Four pairs in 14 levels of a triaxial oscillator, with a repulsion that is offset near the Fermi level

A grain has 14 twofold levels at ε₁, …, ε₁₄ = 0, 0.7, 2.2, 5.1, 5.8, 6.5, 6.5, 7.2, 7.9, 8.7, 9.4, 10.8, 12.3, 13. With b_i† creating a pair in level i and n_i = b_i†b_i = 0 or 1, H = Σ 2ε_i n_i − Σ G_ij b_i†b_j, where G_ij = 0 if both i and j lie in 3…6, and −1 otherwise. Bound the lowest energy E of 8 electrons that are all paired (1,001 states).

Bounds are rounded outwards (lower ones down, upper ones up). Gaps come from the printed numbers.

The best single filling of four levels gives E ≤ 16 + 2 = 18. Second-order perturbation theory lowers that by 1²/3.8 + 1²/5.2 + 1²/6.6 + 1²/8.2 + … (36 terms) ≈ 2.909, to 15.091, which the bounds below show to be under E. ⟨H⟩ is linear in the positive matrix P_ij = ⟨b_i†b_j⟩ of trace 4, and a single pair's energies are ≥ 0.29, 1.72, 4.36, 9.55, …, so E ≥ 4·0.29 = 1.16. Yang's cap of 4·11/14 = 22/7 on P's eigenvalues gives E ≥ (22/7)·0.29 + (6/7)·1.72 ≥ 2.38.

Projected BCS gives E ≤ 16.598 and diagonalization gives E ≤ 15.929, a gain of 2.071 on the single filling, and gaps are shares of that. Minimizing ⟨H⟩ under more and more conditions that every state obeys (⪰ 0 marks a Gram matrix) gives lower bounds:
(1) P ⪰ 0, ⟨n_i⟩ ≤ 1 and Σ⟨n_i⟩ = 4 (105 moments, 40 ms): E ≥ 9.926, gap 290%. This optimum has |P(1,2)| = 1.00, above √((1 − ⟨n₁⟩)(1 − ⟨n₂⟩)) = √((1 − 1.00)(1 − 1.00)), which (2) forbids.
(2) Holes, ⟨b_i b_j†⟩ ⪰ 0 (105 moments, 50 ms): E ≥ 15.846, gap 4.0%.
(3) Positive density matrices for all 91 sets of two levels (196 moments, 0.3 s): E ≥ 15.846, no gain to these digits.
(4) ⟨n_i n_j⟩ ⪰ 0 and Σ_j ⟨n_i n_j⟩ = 4⟨n_i⟩ (196 moments, 0.3 s): E ≥ 15.846, no gain to these digits. This optimum violates (5), with the eigenvalue −0.0076 at k = 5.
(5) The 28 matrices ⟨m b_i†b_j + (1 − m) b_j b_i†⟩ ⪰ 0, with m = n_k or 1 − n_k and i, j ≠ k (196 moments, 0.4 s): E ≥ 15.847, gap 4.0%.
(6) Both halves of (5) separately, with Σ_(k≠i,j) ⟨n_k b_i†b_j⟩ = 3 P_ij for i ≠ j (1,288 moments, 2 s): E ≥ 15.887, gap 2.0%.
At (5), dropping (2) gives 15.771, (3) gives 15.846 and (4) gives 15.847.

Some of the moments at some of these optima (uncertified), beside the trial states':
optimum | (1) | (2) | (4) | (6) | projected BCS | diagonalization
⟨n₁⟩ | 1.00 | 0.98 | 0.98 | 0.98 | 0.99 | 0.98
⟨n₂⟩ | 1.00 | 0.97 | 0.97 | 0.98 | 0.99 | 0.98
⟨n₃⟩ | 1.00 | 0.95 | 0.95 | 0.96 | 0.98 | 0.96
⟨n₄⟩ | 0.57 | 0.71 | 0.71 | 0.73 | 0.97 | 0.74
⟨n₅⟩ | 0.27 | 0.17 | 0.17 | 0.15 | 0.0003 | 0.15
⟨n₆⟩ | 0.15 | 0.08 | 0.08 | 0.07 | 0.0002 | 0.06
⟨n₇⟩ | 0.004 | 0.05 | 0.05 | 0.05 | 0.02 | 0.04
⟨n₈⟩ | 0.003 | 0.03 | 0.03 | 0.03 | 0.01 | 0.03
⟨n₁₄⟩ | 0.0004 | 0.004 | 0.004 | 0.004 | 0.003 | 0.004
P(4,1) | −0.75 | −0.04 | −0.04 | −0.03 | 0.02 | −0.03
P(4,3) | 0.75 | 0.10 | 0.10 | 0.09 | 0.02 | 0.07
P(4,5) | 0.39 | 0.34 | 0.34 | 0.31 | −0.01 | 0.30
P(4,6) | 0.30 | 0.21 | 0.21 | 0.20 | −0.01 | 0.19
P(4,14) | −0.01 | −0.04 | −0.04 | −0.04 | −0.04 | −0.04
P's top eigenvalue | 4.00 | 1.24 | 1.24 | 1.20 | 1.09 | 1.17

In all, E is 15.887 to 15.929, with the lower bound from step (6), whose own certificate isn't printed. Other sectors are bounded by separate runs of step (6) and of the trial states. A single electron added to level 5 blocks it and brings ε = 5.8, for an energy of 22.111 to 22.130, while 4 pairs have 15.887 to 15.929 and 5 have 26.915 to 26.989. The first minus the mean of the other two, an odd–even difference, is 0.652 to 0.729, so an unpaired electron in this level costs energy.